Seven quantum particles joined as a network of 14 bonds: bounds from springs

Seven distinguishable particles of mass 1 move in the three-dimensional continuum at zero total momentum. They are bonded along 14, 15, 17, 23, 25, 26, 34, 36, 37, 46, 47, 56, 57, 67, and H = Σpᵢ²/2mᵢ + Σ_bonds v(r), with ħ = 1. Bound the ground-state energy E for v = √r and v = r^(3/2).

Bounds are rounded outwards (lower ones down, upper ones up), and the constants in their formulas in the safe direction. Percentages come from the printed numbers.

If the kinetic energy is at least Σap², with each p conjugate to its bond, then E is at least the sum of the lowest levels e(a) of ap² + v. The naive split divides each particle's 1/2m equally among its bonds. Any springs kr²/2 on the bonds give a split that wastes nothing: if their ground state has ⟨r²⟩ = (3/2)D on a bond, then a = kD²/2 and p = Σₗ⟨rₗ·r⟩pₗ/⟨r²⟩ (optimized Hall–Post). In the tables D, a and e are rounded down in turn, and sums count each bond of a row. For k = 1 the normal modes' z = ω² solve (z³ − 14z² + 61z − 79)(z³ − 14z² + 63z − 91) = 0, and are 2.35, 3.20, 4.55, 5.27, 6.25, 6.38, so Σω = ΣD ≈ 12.78.
bonds | naive a | D | a
14, 23 | 1/6 + 1/8 = 7/24 | 0.977887 | 0.478131
15, 25 | 1/6 + 1/8 = 7/24 | 0.981830 | 0.481995
17, 26 | 1/6 + 1/10 = 4/15 | 0.929792 | 0.432256
34 | 1/8 + 1/8 = 1/4 | 0.916764 | 0.420228
36, 47 | 1/8 + 1/10 = 9/40 | 0.862870 | 0.372272
37, 46 | 1/8 + 1/10 = 9/40 | 0.881955 | 0.388922
56, 57 | 1/8 + 1/10 = 9/40 | 0.879055 | 0.386368
67 | 1/10 + 1/10 = 1/5 | 0.832816 | 0.346791

For v = √r, scaling gives e(a) ≥ 1.83339 a^(1/5). The best springs obey k ∝ 1/D^(3/4), solved by iteration (0.06 s) and rounded.
bond | naive e | e at k = 1 | tuned k | D | a | e
14 (×2) | 1.432 | 1.58184 | 0.86 | 1.03825 | 0.46352 | 1.57205
15 (×2) | 1.432 | 1.58439 | 0.85 | 1.04756 | 0.46638 | 1.57399
17 (×2) | 1.407 | 1.55025 | 0.9 | 0.97950 | 0.43173 | 1.54987
34 | 1.389 | 1.54152 | 0.92 | 0.95162 | 0.41656 | 1.53882
36 (×2) | 1.360 | 1.50462 | 0.97 | 0.88825 | 0.38265 | 1.51291
37 (×2) | 1.360 | 1.51784 | 0.95 | 0.90821 | 0.39180 | 1.52008
56 (×2) | 1.360 | 1.51584 | 0.95 | 0.91175 | 0.39486 | 1.52245
67 | 1.328 | 1.48343 | 1 | 0.84839 | 0.35988 | 1.49446
Summing over bonds gives E ≥ 19.419 (naive), 21.53451 (k = 1) and 21.53598 (tuned k). Parabolas α + 0.247 kr²/2 that touch v lie above it, so envelope theory gives Σα + (3/2)Σω ≤ 13.666 + 18.353 × √0.247, and E ≤ 22.788. A Gaussian with variances sD has ⟨H⟩ ≤ 4.5881/s + 17.054 s^(1/4), so E ≤ 21.633 at s = 1.06. Write it as exp(−ρ²/4s). Any function of this hyperradius ρ sees at most −1.0196∇² + 8.3671 √ρ in 18 dimensions, the operator that reproduces those terms, so E ≤ 21.613.
Thus 21.53598 ≤ E ≤ 21.613. Relative to the best upper bound, the three splits fall short by 10%, 0.36% and 0.36%, and the envelope misses by 5.4%. Tuning the springs closes 2% of the gap left at k = 1.

For v = r^(3/2), scaling gives e(a) ≥ 2.70809 a^(3/7). The best springs obey k ∝ 1/D^(1/4), solved by iteration (0.06 s) and rounded.
bond | naive e | e at k = 1 | tuned k | D | a | e
14 (×2) | 1.597 | 1.973904 | 0.96 | 0.994389 | 0.474628 | 1.967693
15 (×2) | 1.597 | 1.980724 | 0.96 | 0.998312 | 0.478380 | 1.974344
17 (×2) | 1.536 | 1.890393 | 0.97 | 0.943203 | 0.431471 | 1.888920
34 | 1.494 | 1.867667 | 0.97 | 0.928506 | 0.418129 | 1.863663
36 (×2) | 1.428 | 1.773152 | 0.99 | 0.870883 | 0.375426 | 1.779575
37 (×2) | 1.428 | 1.806715 | 0.98 | 0.890627 | 0.388676 | 1.806226
56 (×2) | 1.428 | 1.801621 | 0.99 | 0.887002 | 0.389452 | 1.807770
67 | 1.358 | 1.720082 | 1 | 0.837467 | 0.350675 | 1.728312
Summing over bonds gives E ≥ 20.880 (naive), 26.040767 (k = 1) and 26.041031 (tuned k). Parabolas α + 1.49 kr²/2 that touch v lie above it, so envelope theory gives Σα + (3/2)Σω ≤ 3.841 + 18.931 × √1.49, and E ≤ 26.950. A Gaussian with variances sD has ⟨H⟩ ≤ 4.7326/s + 28.358 s^(3/4), so E ≤ 26.063 at s = 0.424. Functions of its hyperradius see at most −1.0517∇² + 3.2787 ρ^(3/2) in 18 dimensions, so E ≤ 26.058.
Thus 26.041031 ≤ E ≤ 26.058. Relative to the best upper bound, the three splits fall short by 20%, 0.066% and 0.065%, and the envelope misses by 3.4%. Tuning the springs closes 2% of the gap left at k = 1.